Deep tunnelling of CD₃ in butyronitrile

The CD₃ group of butyronitrile (SMILES CCCC#N), with the dihedral C–C–C–C near 180°, turns about its C–C bond. In cm⁻¹, on 2π-periodic functions,

H = −3.46 d²/dφ² + V, V = 1083(1 − cos 3φ)/2 + 2(1 − cos 6φ)/2.

V was fitted to MP2/def2-TZVP energies along a relaxed scan, and F = 3.46 comes from the reduced moment of inertia; the rounded numbers define H.

The ground state, of energy E₀, has period 2π/3. The lowest level whose state gains a phase exp(2πi/3) over that angle lies higher by δ. Bound δ without subtracting two energies. All claims are about this model, not about experiment.

Bounds on E₀, δ and the integrals M and R are rounded outwards (lower ones down, upper ones up), but the tabulated q± and ψ± to the nearest. Ratios, percentages and bounds on δ come from the printed numbers.

Put θ = 3φ, let ψ be the ground state, and write M = ∫ψ² dθ and R = ∫ψ⁻² dθ over one period. Write the other state as fψ, with f(θ + 2π) = exp(2πi/3)f(θ). Then δ = min 31.14∫ψ²|f′|²/∫ψ²|f|². Over any period f changes by √3|f|, so by Cauchy–Schwarz 3|f|² ≤ R∫ψ²|f′|², and δ ≥ 93.42/(MR). Since 4·2 < 1083, V rises all the way from θ = 0 to π, and ψ falls. Now try f = 1 + (exp(2πi/3) − 1)t, with t(θ) = R⁻¹∫₀^θ ψ⁻². It has |f|² = 1 − 3t(1 − t), and ψ²t ≤ θ/R up to π, so ∫ψ²|f|² ≥ M − 3π²/R and δ ≤ 93.42/(MR − 3π²).

A rough E₀ is enough. With c = cos θ, exp(2.83c) has local energy 294.1029 − 453.3738c + 247.3971c² ≥ 86.3, which is Barta's lower bound. The state cos^10(θ/2) has ⟨c⟩ = 10/11 and energy 31.14·10²/76 + 1083/22 + 2·21/(11·12) ≈ 40.97 + 49.23 + 0.32. So 86.3 ≤ E₀ ≤ 90.6.

Start at the barrier top with ψ = 1, ψ′ = 0, and follow ψ″ = qψ, q = (V − E₀)/31.14, into the well. By Sturm's comparison a larger q makes ψ larger. On 8 steps of 22.5°, use q₊ = (max V − 86.3)/31.14 or q₋ = (min V − 90.6)/31.14, with values of ψ± at each step's end:

θ | V | q₋ | q₊ | ψ₋ | ψ₊
180° to 157.5° | 1083.0 to 1042.1 | 30.55 | 32.01 | 4.44 | 4.67
157.5° to 135° | 1042.1 to 925.4 | 26.81 | 30.69 | 34.6 | 41.0
135° to 112.5° | 925.4 to 750.4 | 21.19 | 26.95 | 224 | 326
112.5° to 90° | 750.4 to 543.5 | 14.54 | 21.33 | 1100 | 2120
90° to 67.5° | 543.5 to 336.0 | 7.880 | 14.68 | 3860 | 10500
67.5° to 45° | 336.0 to 159.6 | 2.216 | 8.018 | 9200 | 37100
45° to 22.5° | 159.6 to 41.5 | −1.576 | 2.354 | 14400 | 89300
22.5° to 0° | 41.5 to 0.0 | −2.909 | −1.438 | held | 142000

The first entries are cosh(5.528π/8) and cosh(5.657π/8). ψ₋ is held constant from the step on which it would turn down, since the true ψ keeps rising. Integrating exactly, M ≤ 2∫ψ₊² ≤ 1.47×10¹⁰ and R ≤ 2∫ψ₋⁻² ≤ 0.3622, which already proves δ ≥ 1.75×10⁻⁸ cm⁻¹. The table refines the steps, and its starred rows use 90.128 ≤ E₀ ≤ 90.129, from 13 plane waves and a Schur complement.

steps | M | R | δ | upper/lower | time
8 | [3.17×10⁸, 1.47×10¹⁰] | [0.3536, 0.3622] | [1.75×10⁻⁸, 8.34×10⁻⁷] | 48 | 1 ms
20 | [1.06×10⁹, 5.22×10⁹] | [0.3538, 0.3564] | [5.02×10⁻⁸, 2.50×10⁻⁷] | 5.0 | 2 ms
100 | [1.95×10⁹, 2.93×10⁹] | [0.3541, 0.3552] | [8.97×10⁻⁸, 1.36×10⁻⁷] | 1.52 | 9 ms
500 | [2.20×10⁹, 2.61×10⁹] | [0.35424, 0.35508] | [1.00×10⁻⁷, 1.20×10⁻⁷] | 1.20 | 40 ms
2500 | [2.25×10⁹, 2.55×10⁹] | [0.35426, 0.35505] | [1.03×10⁻⁷, 1.18×10⁻⁷] | 1.15 | 200 ms
2500* | [2.284×10⁹, 2.312×10⁹] | [0.354953, 0.354965] | [1.138×10⁻⁷, 1.153×10⁻⁷] | 1.013 | 200 ms
20000* | [2.2966×10⁹, 2.3001×10⁹] | [0.3549577, 0.3549594] | [1.1442×10⁻⁷, 1.1460×10⁻⁷] | 1.0016 | 1.5 s

At 2500 steps the rough E₀ accounts for 91% of ln(upper/lower). In the end E₀ is known to 0.001 cm⁻¹ and δ to 1.8×10⁻¹⁰, or 0.16% of itself; subtraction would need both levels to 12 digits (uncertified, it gives 1.1451×10⁻⁷). Half a tunnelling period of the CD₃ group in butyronitrile is about 0.00015 s. Mathieu's deep-well formula 186.84·√(2/π)·s^(3/4)·exp(−4√s), with s = 1083/31.14 ≈ 34.7784 and the term 2(1 − cos 6φ)/2 ignored, gives 1.22×10⁻⁷, or 1.07 times the lower bound.

Gaps and ratios use the printed bounds unless stated. Intermediate decimals and uncertified values are each rounded from full precision. The final bounds are the row with 20000 steps, and the worked staircase is the first row.